A strict-correlation bound on the ground state of two electrons hopping on 5 sites of a triangular lattice

A finite lattice model has two spin-polarized electrons, at most one per site. Along two unit vectors at 60°, the sites are A (2,0), B (1,1), C (2,1), D (3,1), E (0,2):

    A
   B C D
  E

The gate-screened pair energy 120(1/r − 1/√(r² + 4)) is rounded to w = 66, 24, 18, 9 at squared distances r² = 1, 3, 4, 7. An attraction −w to C (−90 on the site itself) gives the rounded site energies v = A −66, B −66, C −90, D −66, E −24. With n_i counting the particles on site i, the Hamiltonian is Ĥ = T + Σ v_i n_i + W, where W is the total repulsion and T hops with amplitude −t = −15 along the bonds AB, AC, BC, BE, CD. E₀ is its lowest eigenvalue.

Bounds are rounded outwards (lower ones down, upper ones up). Gaps come from the printed numbers.

The pair energies are
   B  C  D  E
A 66 66 24 18
B    66 18 66
C       66 24
D           9

Upper bounds. Without hopping, the best configuration (list of occupied sites) is BD, with repulsion 18 and site energy −132, so E₀ ≤ −114. A trial vector from diagonalizing 10 states gives E₀ ≤ −143.84, with ⟨n⟩ = A 0.30, B 0.53, C 0.26, D 0.84, E 0.06 (rounding makes them total 1.99). Gaps are relative to the 29.84 that hopping gains.

Lower bounds. For any potential u, Ĥ = (T + Σ (v_i + u_i) n_i) + (W − Σ u_i n_i). The first part describes free fermions, and is at least the sum of its lowest filled levels, which are rounded down here. The second is classical, and is at least its minimum over the 10 configurations.
1. Take u = 0. The filled levels sum to −110.82 − 73.67 = −184.49. The classical minimum is 9, at DE. So E₀ ≥ −175.49 (gap 106%).
2. Take u = −v, which leaves bare hopping. The filled levels sum to −34.55 − 9.28 = −43.83. The classical minimum is 18 − 132 = −114, at BD. So E₀ ≥ −157.83 (gap 47%).
3. Take the mean field of the trial occupations, Σ_{j≠i} w_ij ⟨n_j⟩, rounded and shifted: u = (39, 22, 78, 0, 20). The filled levels sum to −72.34 − 60.46 = −132.80. The classical minimum is 24 − 98 = −74, at CE. So E₀ ≥ −206.80 (gap 211%).
4. Maximize over u, which is Kohn–Sham theory with the strictly correlated functional, and round: u = (42, 36, 78, 36, 0). The filled levels sum to −58.07 − 35.64 = −93.71. The classical minimum is 66 − 120 = −54, at AC (tied with AD, BD and CE). So E₀ ≥ −147.71 (gap 13%).

Before u is rounded, mixtures of the free ground states and of the classical minima share one density, A 0.23, B 0.52, C 0.29, D 0.71, E 0.24 (uncertified; rounding makes them total 1.99). The determinant of the filled levels is itself a trial state, with energy at most −139.1. The gap of 3.87 has two sources: the trial vector lies 1.55 above step 4's sum of levels and 2.32 above its classical minimum. Eight of the vector's likeliest configurations are
configuration | repulsion W | Σu | W − Σu above its minimum | probability
BD | 18 | 72 | 0 | 0.441
AD | 24 | 78 | 0 | 0.255
CD | 66 | 114 | 6 | 0.106
BC | 66 | 114 | 6 | 0.087
AC | 66 | 120 | 0 | 0.047
DE | 9 | 36 | 27 | 0.038
CE | 24 | 78 | 0 | 0.024
AE | 18 | 42 | 30 | 0.0018

Changing the hopping, with u optimized anew and each gap relative to that hopping's gain:
t | E₀ ≥, with u = 0 | E₀ ≥, best u | E₀ ≤ | gap
1 | −148.1 | −114.399 | −114.287 | 39%
5 | −153.7 | −121.38 | −119.92 | 25%
15 | −175.5 | −147.71 | −143.84 | 13%
50 | −270.1 | −248.02 | −240.74 | 5.7%
100 | −412.9 | −392.89 | −384.39 | 3.1%